The magnetization curve of a spin-(½, ½, ½, 1) Heisenberg strip with four sites, one square and one pentagon per cell

Each cell n ∈ ℤ has spins aₙ, bₙ, cₙ and dₙ of lengths ½, ½, ½ and 1 (ħ = 1), and

H = H₀ − h Sᶻ_total, with H₀ = Σₙ [aₙ·cₙ + cₙ·bₙ₊₁ + aₙ·dₙ + dₙ·bₙ₊₁ + bₙ·aₙ₊₁ + cₙ·cₙ₊₁].

Bound M, the ground state's Sᶻ per cell, for h ≥ 0.

Bounds on energies, M and h are rounded outwards (lower ones down, upper ones up). Widths come from the printed bounds.

Let e(h) be the ground-state energy per cell. At h = 1.5, the translates of

K = a₂·c₂ + c₁·b₂ + a₂·d₂ + d₁·b₂ + b₁·a₂ + c₁·c₂ − 1.5 aᶻ₂ − 1.5 bᶻ₂ − 0.75 cᶻ₁ − 0.75 cᶻ₂ − dᶻ₁ − 0.5 dᶻ₂

add up to H. The lowest sectors of K begin at −3.726 for total Sᶻ = −½ (66 states), −3.944 for ½ (66), −4.035003 for 3/2 (47) and −4.004 for 5/2 (23). So e(1.5) ≥ −4.036.

Below, L ≤ e comes in the same way from clusters of up to nine spins, with the best added operator that cancels between translates. These are separate certificates, which are not printed, and L(1.5) = −3.643 improves on the bound from K. A matrix-product state with ⟨H₀⟩ ≤ ε and magnetization m (both rounded safely) gives e ≤ U = ε − hm, rounded up. Reversing all spins shows that M ≥ 0 for h > 0. A ground state at h is a trial state at h′, so (h′ − h)M ≤ U(h) − L(h′), and the best h′ on each side gives the last column. A cluster certificate proves M = 2.5 for h > 3.368.

h | ε | m | U | L | proved M
0 | −2.7698 | 0 | −2.7698 | −2.985 | within ±0.44
0.3 | −2.7537 | 0.1037 | −2.7848 | −2.992 | 0 to 0.65
0.6 | −2.5762 | 0.5 | −2.8762 | −3.033 | 0 to 0.84
0.9 | −2.5762 | 0.5 | −3.0262 | −3.173 | 0.05 to 1.03
1.2 | −2.3879 | 0.6671 | −3.1884 | −3.375 | 0.25 to 1.26
1.5 | −1.9466 | 1 | −3.4466 | −3.643 | 0.45 to 1.43
1.8 | −1.6795 | 1.1666 | −3.7793 | −3.958 | 0.67 to 1.59
2.1 | −1.0065 | 1.5 | −4.1565 | −4.322 | 0.86 to 1.75
2.4 | −1.0065 | 1.5 | −4.6065 | −4.729 | 1.08 to 1.86
2.7 | −0.5025 | 1.698 | −5.0871 | −5.211 | 1.27 to 1.99
3 | 0.3715 | 2 | −5.6285 | −5.726 | 1.49 to 2.18
3.3 | 1.1715 | 2.2527 | −6.2624 | −6.28 | 1.78 to 2.46
3.6 | 2 | 2.5 | −7 | −7 | 2.5

The trial states stay at m ≈ 1/2 (1/5 of saturation) from h = 0.6 to 0.9, but with U − L up to 0.1568 there, M is held only loosely. The trial state at h = 0.6 has, averaged over n, ⟨aᶻₙ⟩ = −0.055, ⟨bᶻₙ⟩ = −0.055, ⟨cᶻₙ⟩ = 0.132, ⟨dᶻₙ⟩ = 0.478, ⟨aₙ·cₙ⟩ = −0.404, ⟨cₙ·bₙ₊₁⟩ = −0.404, ⟨aₙ·dₙ⟩ = −0.756, ⟨dₙ·bₙ₊₁⟩ = −0.756, ⟨bₙ·aₙ₊₁⟩ = −0.139 and ⟨cₙ·cₙ₊₁⟩ = −0.118.

The trial states stay at m ≈ 3/2 (3/5 of saturation) from h = 2.1 to 2.4, but with U − L up to 0.1655 there, M is held only loosely. The trial state at h = 2.1 has, averaged over n, ⟨aᶻₙ⟩ = 0.158, ⟨bᶻₙ⟩ = 0.209, ⟨cᶻₙ⟩ = 0.283, ⟨dᶻₙ⟩ = 0.850, ⟨aₙ·cₙ⟩ = −0.257, ⟨cₙ·bₙ₊₁⟩ = −0.205, ⟨aₙ·dₙ⟩ = −0.207, ⟨dₙ·bₙ₊₁⟩ = −0.126, ⟨bₙ·aₙ₊₁⟩ = −0.216 and ⟨cₙ·cₙ₊₁⟩ = 0.005.

At h = 0.9, the rows 0.3 and 1.5 give (−2.992 + 3.0262)/0.6 ≤ M ≤ (−3.0262 + 3.643)/0.6. That interval depends on the cluster (a run of sites in the order a₁, b₁, c₁, d₁, a₂, …) as follows. The row b₁…d₂ beats the −4.036 of K on the same cluster, because K has only simple weights and no other added operator.

best of up to three clusters of each length, by the sum of both L | L(0.3) | L(1.5) | M(0.9) | width, as a part of saturation | time
b₁…d₂ | −3.146 | −3.902 | 0 to 1.46 | 58% | 0.4 s
a₁…d₂ | −3.086 | −3.767 | 0 to 1.24 | 50% | 1 s
first table (up to 9 spins) | −2.992 | −3.643 | 0.05 to 1.03 | 39% | 6 s

The rounded table can't prove an exactly flat plateau, but it limits how wide one can be. A state of magnetization M has ⟨H₀⟩ ≥ L + hM for every row of the first table. To be a ground state it must lie at or below every trial energy, which is possible only between the fields listed here for chosen values of M.

M | ⟨H₀⟩ ≥ | lowest h | highest h
1/2 | −2.723 | (−2.723 + 2.7698)/0.5 ≥ 0.09 | (−1.9466 + 2.723)/(1 − 0.5) ≤ 1.56
3/2 | −1.129 | (−1.129 + 1.6795)/(1.5 − 1.1666) ≥ 1.65 | (0.3715 + 1.129)/(2 − 1.5) ≤ 3.01